The band edge of a layered potential

(a) A particle on the line has H = −d²/dx² + V (ħ²/2m = 1). V is periodic, and each period has layers of widths w = (1, 1/4, 1/4) and heights h = (0, 2, 1). Enclose the bottom E₀ of the spectrum.
(b) As in (a), with h = (0, 2, 3).

Bounds are rounded outwards (lower ones down, upper ones up), the free gap is rounded down, and the rank-one test's sum is rounded up. Percentages come from the rounded numbers as printed.

(a) The bottom belongs to a periodic function, and H ≥ V + W′ − W² for any W. The mean of V is μ = (1/2 + 1/4)/(3/2) = 1/2, an upper bound. With W′ = μ − V, W passes the interfaces at 0, 1/2, 1/8, 0 plus a constant, so centring it gives E₀ ≥ 1/2 − (1/4)² = 7/16 = 0.4375.

On one period −d²/dx² ≥ Δ(1 − |1⟩⟨1|), with Δ ≤ 4π²/(Σw)², the free gap, and |1⟩ the normalized constant. By Cauchy–Schwarz, H ≥ E if E < Δ and Σw/(h + Δ − E) ≤ Σw/Δ. Here 16π²/9 > 17 = Δ, and E = 7/15 passes the rank-one test: 15/248 + 15/1112 + 15/1052 ≤ 0.0882317 ≤ 3/34. So E₀ ≥ 7/15 > 0.46666.

For an upper bound let g be periodic with mean zero and g″ = V − μ, so that ∫Vg = −∫g′². At depth t in each layer, the first-order correction is
  g = −1/96 + 11t/48 − t²/4: ∫g′² = 49/2304, ∫g² = 113/138240
  g = −1/32 − 13t/48 + 3t²/4: ∫g′² = 43/9216, ∫g² = 2761/4423680
  g = −5/96 + 5t/48 + t²/4: ∫g′² = 67/9216, ∫g² = 1429/4423680
In all ∫g′² = 17/512, ∫g² = 1301/737280 and ∫(V − μ)g² = 127/184320. So 1 + g gives E₀ ≤ 1/2 + (−17/512 + 127/184320)/(3/2 + 1301/737280) < 0.47835.

So 0.46666 ≤ E₀ ≤ 0.47835, a gap of 54% of the depth below V's mean (0.0217). Numerically (uncertified) E₀ ≈ 0.478337. On the same scale the lower bounds 0.43750 and 0.46666 miss it by 188% and 54%, and the upper bounds 0.50000 and 0.47835 by 100% and 0.060%.

(b) The mean of V is μ = (1/2 + 3/4)/(3/2) = 5/6, an upper bound. With W′ = μ − V, W passes the interfaces at 0, 5/6, 13/24, 0 plus a constant, so centring it gives E₀ ≥ 5/6 − (5/12)² = 95/144 > 0.65972.

Here 16π²/9 > 17 = Δ, and E = 3/4 passes the rank-one test: 4/65 + 1/73 + 1/77 ≤ 0.088225 ≤ 3/34. So E₀ ≥ 3/4 = 0.75.

At depth t in each layer, the first-order correction is
  g = −13/288 + 7t/16 − 5t²/12: ∫g′² = 403/6912, ∫g² = 61/27648
  g = −7/288 − 19t/48 + 7t²/12: ∫g′² = 481/27648, ∫g² = 1523/1474560
  g = −25/288 − 5t/48 + 13t²/12: ∫g′² = 361/27648, ∫g² = 2263/1474560
In all ∫g′² = 409/4608, ∫g² = 10559/2211840 and ∫(V − μ)g² = 893/331776. So 1 + g gives E₀ ≤ 5/6 + (−409/4608 + 893/331776)/(3/2 + 10559/2211840) < 0.77614.

So 0.75000 ≤ E₀ ≤ 0.77614, a gap of 46% of the depth below V's mean (0.0573). Numerically (uncertified) E₀ ≈ 0.776063. On the same scale the lower bounds 0.65972 and 0.75000 miss it by 203% and 45%, and the upper bounds 0.83334 and 0.77614 by 100% and 0.13%.